Handy–Bessis bounds for a planar rotor in the potential 5 cos φ

A planar rotor has H = n² + V in units of its rotational constant, with V = 5 cos φ and n = −i d/dφ on functions of period 2π. Bound the lowest level, E₀.

Bounds, including derived ones, are rounded outwards (lower ones down, upper ones up). Widths come from the printed numbers.

The lowest state has no node, so cₜ = ∫ψ cos tφ dφ are the moments of a positive measure. For a test function h, (H − E)h = R with
  R = −h″ + (5 cos φ − E)h.
At E = E₀, ∫Rψ dφ = 0. Taking h = cos tφ gives
  2.5cₜ₊₁ + [t² − E]cₜ + 2.5cₜ₋₁ = 0
With c₀ = 1, in terms of E alone,
  c₁ = 0.2E
  c₂ = −1 − 0.08E + 0.08E²
  c₃ = 1.6 − 0.472E − 0.16E² + 0.032E³
  c₄ = (−2975 + 1512E + 192E² − 112E³ + 8E⁴)/625
  c₅ = (90200 − 52859E − 2620E² + 3868E³ − 480E⁴ + 16E⁵)/3125

Their Toeplitz matrix must be positive. Where that fails, some h has R > 0, which the integral above forbids at E₀. At E = −3.6,
  h = 9.7 − 10 cos φ + 4 cos 2φ − cos 3φ
  h″ = 10 cos φ − 16 cos 2φ + 9 cos 3φ
  R = 9.92 + 12.5 cos φ + 2.9 cos 2φ − 2.6 cos 3φ − 2.5 cos 4φ
R is positive, with minimum 0.42 at φ = π. As h > 0 too, the local energy E + R/h exceeds E, and E₀ > −3.6 (Barta).
At E = −3.4854,
  h = 760.8 − 1057 cos φ + 380 cos 2φ − 78 cos 3φ + 10 cos 4φ − cos 5φ
  h″ = 1057 cos φ − 1520 cos 2φ + 702 cos 3φ − 160 cos 4φ + 25 cos 5φ
  R = 9.19232 + 12.9322 cos φ + 6.952 cos 2φ + 1.1388 cos 3φ − 2.646 cos 4φ − 3.4854 cos 5φ − 2.5 cos 6φ
R is positive, with minimum 0.41 at φ = π. Also h > 0, so E₀ > −3.4854.
At E = −3.4,
  h = −6 + 11 cos φ − 3 cos 2φ + cos 3φ
  h″ = −11 cos φ + 12 cos 2φ − 9 cos 3φ
  R = 7.1 + 10.9 cos φ + 7.8 cos 2φ + 4.9 cos 3φ + 2.5 cos 4φ
R is positive, with minimum 0.18 at φ ≈ ±2.50. Here h changes sign at φ ≈ ±1.05. Kept only where h < 0, so that hR < 0, the test function is a trial state of energy below E, so E₀ < −3.4.
At E = −3.483,
  h = −757 + 1058 cos φ − 379 cos 2φ + 78 cos 3φ − 10 cos 4φ + cos 5φ
  h″ = −1058 cos φ + 1516 cos 2φ − 702 cos 3φ + 160 cos 4φ − 25 cos 5φ
  R = 8.369 + 10.514 cos φ + 3.943 cos 2φ + 1.174 cos 3φ + 2.67 cos 4φ + 3.483 cos 5φ + 2.5 cos 6φ
R is positive, with minimum 0.39 at φ ≈ ±2.65. Here h < 0, so the local energy E + R/h is below E, and E₀ < −3.483.
The table has the best bounds found as more moments are used, each with an exactly checked h. Diagonalization guides the search for E. The interval's width is relative to the first excitation energy, E₁ − E₀ ≈ 2.89.

moments up to | largest parity block | E₀ | width | seconds
harmonic 2 | 2 | [−4.6, 0.1] | 1.6 | 0.03
harmonic 4 | 3 | [−3.56, −3.42] | 0.048 | 0.03
harmonic 6 | 4 | [−3.4849, −3.4836] | 4.5×10⁻⁴ | 0.03
harmonic 8 | 5 | [−3.4842468, −3.4842433] | 1.2×10⁻⁶ | 0.04
harmonic 10 | 6 | [−3.48424500, −3.48424498] | 6.9×10⁻⁹ | 0.04

Let E* be the lowest level for V = 2.5 cos φ. With test functions h,
  R = −h″ + (2.5 cos φ − E)h
  1.25cₜ₊₁ + [t² − E]cₜ + 1.25cₜ₋₁ = 0
  c₁ = 0.4E
  c₂ = −1 − 0.32E + 0.32E²
  c₃ = 3.2 − 0.176E − 1.28E² + 0.256E³
At E = −1.47,
  h = 27 − 30 cos φ + 7 cos 2φ − cos 3φ
  h″ = 30 cos φ − 28 cos 2φ + 9 cos 3φ
  R = 2.19 + 2.15 cos φ − 0.46 cos 2φ − 1.72 cos 3φ − 1.25 cos 4φ
R is positive, with minimum 0.050 at φ = π. Also h > 0, so E* > −1.47.
At E = −1.43,
  h = −25.5 + 31 cos φ − 7 cos 2φ + cos 3φ
  h″ = −31 cos φ + 28 cos 2φ − 9 cos 3φ
  R = 2.285 + 2.83 cos φ + 1.99 cos 2φ + 1.68 cos 3φ + 1.25 cos 4φ
R is positive, with minimum 0.12 at φ ≈ ±2.49. Here h < 0, so the local energy E + R/h is below E, and E* < −1.43.
Moments up to harmonic 10 put E* in [−1.45001151, −1.45001150], and E* − E₀ in [2.03423347, 2.03423350].